The ground-state spin of Mn₆Cr as a pair of butterflies sharing a wing tip

Sites 1, 2, 3, 5, 6, 7 are Mn²⁺ (s = 5/2); site 4 is Cr³⁺ (s = 3/2). H = Σ J Sᵢ·Sⱼ over 10 bonds (model values, cm⁻¹):
J = 6 on 1–3, 2–3, 5–7, 6–7
J = 4 on 1–4, 2–4, 4–5, 4–6
J = 1 on 1–2, 5–6
Without diagonalizing, which total spin from 1/2 to 33/2 has the least energy E(S)? M is the total Sᶻ.

Bounds are rounded outwards (lower ones down, upper ones up). Differences and the percentage come from the printed bounds.

Lieb–Mattis fails on the loop 1–2–3–1, with its 3 antiferromagnetic bonds. A best collinear state turns 3, 4, 7 down and frustrates 1–2, 5–6, for an energy −222.5 + 2×12.5 = −197.5 and |M| = 7/2.

S(A) sums the spins on the sites A, and a ⊗ b → c gives the sizes of two spins and of their sum. In a coupled state Sᵢ acts as gᵢS(A) (projection theorem), with g = 1 at first. Joining A to B adds the energy K times the product S(A)·S(B), where K = Σ J gᵢgⱼ over the bonds between them:
  Align S(1,2) to 5: g = 1/2, inner bonds 1×6.25 = 6.25.
  Align S(5,6) to 5: g = 1/2, inner bonds 1×6.25 = 6.25.
  S(1,2) with S₃, 5 ⊗ 5/2 → 5/2: product (8.75 − 30 − 8.75)/2 = −15, K = 2×6×(1/2) = 6, energy −90; g scales by (30 − 15)/8.75 = 12/7 and −5/7.
  S(5,6) with S₇, 5 ⊗ 5/2 → 5/2: product (8.75 − 30 − 8.75)/2 = −15, K = 2×6×(1/2) = 6, energy −90; g scales by (30 − 15)/8.75 = 12/7 and −5/7.
  S(1,2,3) with S(5,6,7), 5/2 ⊗ 5/2 → 5: product (30 − 8.75 − 8.75)/2 = 6.25, K = 0, energy 0; g scales by 1/2 and 1/2.
  S(1,2,3,5,6,7) with S₄, 5 ⊗ 3/2 → 7/2: product (15.75 − 30 − 3.75)/2 = −9, K = 4×4×(3/7) = 48/7, energy −432/7.
So min E ≤ 2×6.25 − 2×90 − 432/7 = −3209/14, with S = 7/2. A matrix-product state certifies E(7/2) ≤ −230.44. Any sector with a lower bound above that is out.

Split H − 15M into solvable pieces, whose minima add up to a lower bound. M′ is a piece's own M:
  −S₁·S₂ is least at 5/2 ⊗ 5/2 → 5: −6.25; likewise S₅·S₆
  S(1,2,3)² − 7M′ is least at spin 5/2: 8.75 − 7×(5/2) = −8.75; likewise S(5,6,7)²
  4 S(1,2)·S(3,4) − 8M′ is least at 5 ⊗ 4 → 1: 4×(−24) − 8×1 = −104; likewise S(4,7)·S(5,6)
Bonds in several pieces get their full J: 2 − 1 = 1 on 1–2; 4 + 2 = 6 on 1–3 (and bonds equivalent by symmetry). The pieces' fields total 8 + 7 = 15 on 1, 2, 3, 5, 6, 7; 2×8 = 16 on 4. The field in excess on single spins costs at most 1×(3/2) = 1.5. Subtract the squares' s(s+1) terms, 52.5. The sum is −2×6.25 − 2×8.75 − 2×104 − 1.5 − 52.5 = −292, so at M = S, E(S) ≥ −292 + 15S. That reaches −230.44 at S ≈ 4.10, and excludes S ≥ 9/2.

A moment bound minimizes ⟨H⟩ requiring only ⟨O†O⟩ ≥ 0 for spin polynomials O of a given degree (at degree 3, scalars and vectors on connected sites), and that S² acts as S(S+1) in the moments used. Optimality adds two facts about a sector's lowest state: ⟨[H, Sᵢ·Sⱼ×Sₖ]⟩ = 0, and ⟨[O, [H, O]]⟩ ≥ 0 for O = Σ c Sᵢ·Sⱼ. Certified bounds on E(S) (costs are for S = 7/2), with a dash where one wasn't run:
S | multiplets | degree 1 (7 moments, <0.1 s) ≥ | degree 2 (61, <0.1 s) ≥ | + optimality (61, 0.1 s) ≥ | + degree 3 (182, 0.2 s) ≥ | trial ≤
1/2 | 790 | −245.04 | −203.39 | – | – | –
3/2 | 1476 | −258.67 | −212.49 | – | – | –
5/2 | 1974 | −271.50 | −221.53 | −221.51 | −221.35 | −221.33
7/2 | 2240 | −284.02 | −230.53 | −230.51 | −230.45 | −230.44
9/2 | 2270 | −269.99 | −215.96 | −215.79 | −215.05 | −214.86
The spins not listed are already excluded.

Degree 1 removes none; degree 2 removes S = 1/2, 3/2 and 5/2. E(7/2) is enclosed to 0.01 cm⁻¹ (0.0043% of 230.44). So the ground state has S = 7/2, as the collinear state suggests. The lowest level of another spin lies between −221.35 + 230.44 = 9.09 and −221.33 + 230.45 = 9.12 cm⁻¹ higher.

Uncertified mean ⟨Sᶻᵢ⟩ at M = S = 7/2 in the last relaxation (trial state in brackets): 2.07 (2.07) on {1,2,5,6}, −1.80 (−1.80) on {3,7}, −1.17 (−1.17) on {4}. Over all sites they add up to M, apart from rounding.